When does the finite-range well r²(1 − r²) first bind in two dimensions, |m| = 1? Pointwise and averaged bounds

Take H = −∇² − g v(r) (ħ = 1, mass ½) in the continuum in two dimensions, with v(r) = r²(1 − r²) for r < 1 and v = 0 beyond. Bound states with |m| = 1 appear at g = g₁, g₂, …. Write the radial function at zero energy as r f, and bound g₁ by iterating from f₀ = 1. Compare the start 1 − r²/2, and the case of |m| = 2.

Bounds are rounded outwards (lower ones down, upper ones up), and Temple's parameter ρ is rounded down. Errors and gaps come from the printed numbers.

Let h = Gf be the bounded solution of −h″ − 3h′/r = v f on r ≤ 1 with h′(1) = −2h(1), which joins on to the radial function 1/r outside. G has a positive kernel and eigenvalues 1/gⱼ, so g₁ lies between the extremes of f/Gf for any positive f (Collatz–Wielandt). Put fₙ₊₁ = Gfₙ.

v f₀ = r² − r⁴
f₁ = 1/24 − r⁴/24 + r⁶/48
f₀/f₁ has its minimum 1/(1/24) = 24 at r = 0, and has its maximum 1/(1/48) = 48 at r = 1. Indeed f₀ − 24f₁ = r⁴(2 − r²)/2 ≥ 0.
v f₁ = r²/24 − r⁴/24 − r⁶/24 + r⁸/16 − r¹⁰/48
f₂ = 1/720 − r⁴/576 + r⁶/1152 + r⁸/1920 − r¹⁰/1920 + r¹²/8064
f₁/f₂ has its minimum (1/24)/(1/720) = 30 at r = 0, and has its maximum (1/48)/(13/20160) = 420/13 ≈ 32.308 at r = 1.
v f₂ = r²/720 − r⁴/720 − r⁶/576 + r⁸/384 − r¹⁰/2880 − r¹²/960 + 13r¹⁴/20160 − r¹⁶/8064
f₃ = 37/829440 − r⁴/17280 + r⁶/34560 + r⁸/46080 − r¹⁰/46080 + r¹²/483840 + r¹⁴/215040 − 13r¹⁶/5806080 + r¹⁸/2903040
f₂/f₃ has its minimum (1/720)/(37/829440) = 1152/37 ≈ 31.135 at r = 0, and has its maximum (13/20160)/(17/829440) = 3744/119 ≈ 31.462 at r = 1. Then f₄ is found in the same way, but not written out.

G is symmetric, so aᵢ₊ⱼ = ∫₀¹ r³ v fᵢ fⱼ dr depends only on i + j, and each aₖ/aₖ₊₁ is a Rayleigh quotient above g₁.
a₀ = 1/6 − 1/8 = 1/24 ≈ 0.04166667
a₁ = 1/144 − 1/192 − 1/240 + 1/192 − 1/672 = 13/10080 ≈ 0.001289683, a₀/a₁ = 420/13 ≈ 32.30769
a₂ = 1/4320 − 1/5760 − 1/5760 + 1/4608 − 1/40320 − 1/15360 + 13/362880 − 1/161280 = 17/414720 ≈ 0.00004099151, a₁/a₂ = 3744/119 ≈ 31.46218
a₃ = 9301/7116595200 ≈ 1.306945×10⁻⁶, a₂/a₃ = 291720/9301 ≈ 31.36437
a₄ ≈ 4.168691×10⁻⁸, a₃/a₄ = 12500544/398723 ≈ 31.35145

Temple's inequality needs a number ρ ≤ g₂. Here Tr G = ∫₀¹ r v dr/2 = 1/24 ≈ 0.041667, so g₁ ≤ a₁/a₂ ≤ 31.47 gives g₂ ≥ 1/(1/24 − 1/31.47) ≥ 101. With ρ = 101, g₁ ≥ (ρaₖ₊₁ − aₖ)/(ρaₖ₊₂ − aₖ₊₁) if the numerator is positive, and k = 0 gives about 0.0885913/0.00285046. The row for fₙ gives the extremes of fₙ₋₁/fₙ, and then Temple's lower and Rayleigh's upper bound from the unrounded moments up to a₂ₙ, each pair with its relative gap.

iterate | least ratio | greatest | gap/g₁ | Temple | Rayleigh | gap/g₁
f₁ | 24.0 | 48.0 | 77% | 31.07 | 31.47 | 1.3%
f₂ | 30.0 | 32.31 | 7.4% | 31.3456 | 31.3515 | 0.019%
f₃ | 31.13 | 31.47 | 1.1% | 31.349318 | 31.349430 | 0.00036%
f₄ | 31.317 | 31.365 | 0.15% | 31.3493883 | 31.34939054 | 7.1×10⁻⁶%

A validated node count gives 31.34938975 < g₁ < 31.34938976, and g₂ ≈ 223.9. Measured from the middle of that interval, the last step divided the least ratio's error by 6.8 and Rayleigh's by 51. Knowing g₂ ≥ 223 would raise Temple's bound at f₂ to 31.349335, and cut its error from 0.012% to 0.00017%.

Starting instead from f₀ = 1 − r²/2:
v f₀ = r² − 3r⁴/2 + r⁶/2
f₁ = 1/32 − r⁴/24 + r⁶/32 − r⁸/160
f₀/f₁ has an interior minimum just above 30 at r ≈ 0.53, and has its maximum (1/2)/(7/480) = 240/7 ≈ 34.286 at r = 1.
v f₁ = r²/32 − r⁴/32 − r⁶/24 + 7r⁸/96 − 3r¹⁰/80 + r¹²/160
f₂ = 9/8960 − r⁴/768 + r⁶/1536 + r⁸/1920 − 7r¹⁰/11520 + r¹²/4480 − r¹⁴/35840
f₁/f₂ has an interior minimum just above 31.1 at r ≈ 0.30, and has its maximum (7/480)/(149/322560) = 4704/149 ≈ 31.570 at r = 1.
a₀ = 1/6 − 1/4 + 1/8 − 1/48 = 1/48 ≈ 0.02083333
a₁ = 1/192 − 3/512 − 1/384 + 1/128 − 71/13440 + 1/640 − 1/5760 = 107/161280 ≈ 0.0006634425, a₀/a₁ = 3360/107 ≈ 31.40187
a₂ = 13/614400 ≈ 0.00002115885, a₁/a₂ = 8560/273 ≈ 31.35531
So a₁/a₂ gives g₁ ≤ 31.3554, an error of 0.019% instead of 0.38%, and f₁/f₂ lies between 31.10 and 31.58, a gap of 1.5% instead of 7.4%.

For |m| = 2, the radial function is r²f, −h″ − 5h′/r = v f with h′(1) = −4h(1), and aᵢ₊ⱼ = ∫₀¹ r⁵ v fᵢ fⱼ dr. From f₀ = 1:
v f₀ = r² − r⁴
f₁ = 1/48 − r⁴/32 + r⁶/60
f₀/f₁ has its minimum 1/(1/48) = 48 at r = 0, and has its maximum 1/(1/160) = 160 at r = 1. Indeed f₀ − 48f₁ = r⁴(15 − 8r²)/10 ≥ 0.
v f₁ = r²/48 − r⁴/48 − r⁶/32 + 23r⁸/480 − r¹⁰/60
f₂ = 71/230400 − r⁴/1536 + r⁶/2880 + r⁸/3072 − 23r¹⁰/67200 + r¹²/11520
f₁/f₂ has its minimum (1/48)/(71/230400) = 4800/71 ≈ 67.606 at r = 0, and has its maximum (1/160)/(1/13440) = 84 at r = 1.
a₀ = 1/8 − 1/10 = 1/40 = 0.025
a₁ = 1/384 − 1/480 − 1/384 + 23/6720 − 1/960 = 1/3360 ≈ 0.0002976190, a₀/a₁ = 84
a₂ = 16211/4257792000 ≈ 3.807372×10⁻⁶, a₁/a₂ = 1267200/16211 ≈ 78.16914
a₃ ≈ 4.938382×10⁻⁸, a₂/a₃ = 5057832/65603 ≈ 77.09757
a₄ ≈ 6.424898×10⁻¹⁰, a₃/a₄ ≈ 76.86320
Tr G = 1/48 ≈ 0.020833 and g₁ ≤ a₁/a₂ ≤ 78.17 allow ρ = 124. Temple's quotient at f₂ is about (2.31622×10⁻⁶)/(3.02849×10⁻⁸), so the moments give 76.48 ≤ g₁ ≤ 76.864, while f₁/f₂ lies between 67.6 and 84.0. These gaps are 0.50% and 21% of the node count's g₁ ≈ 76.79.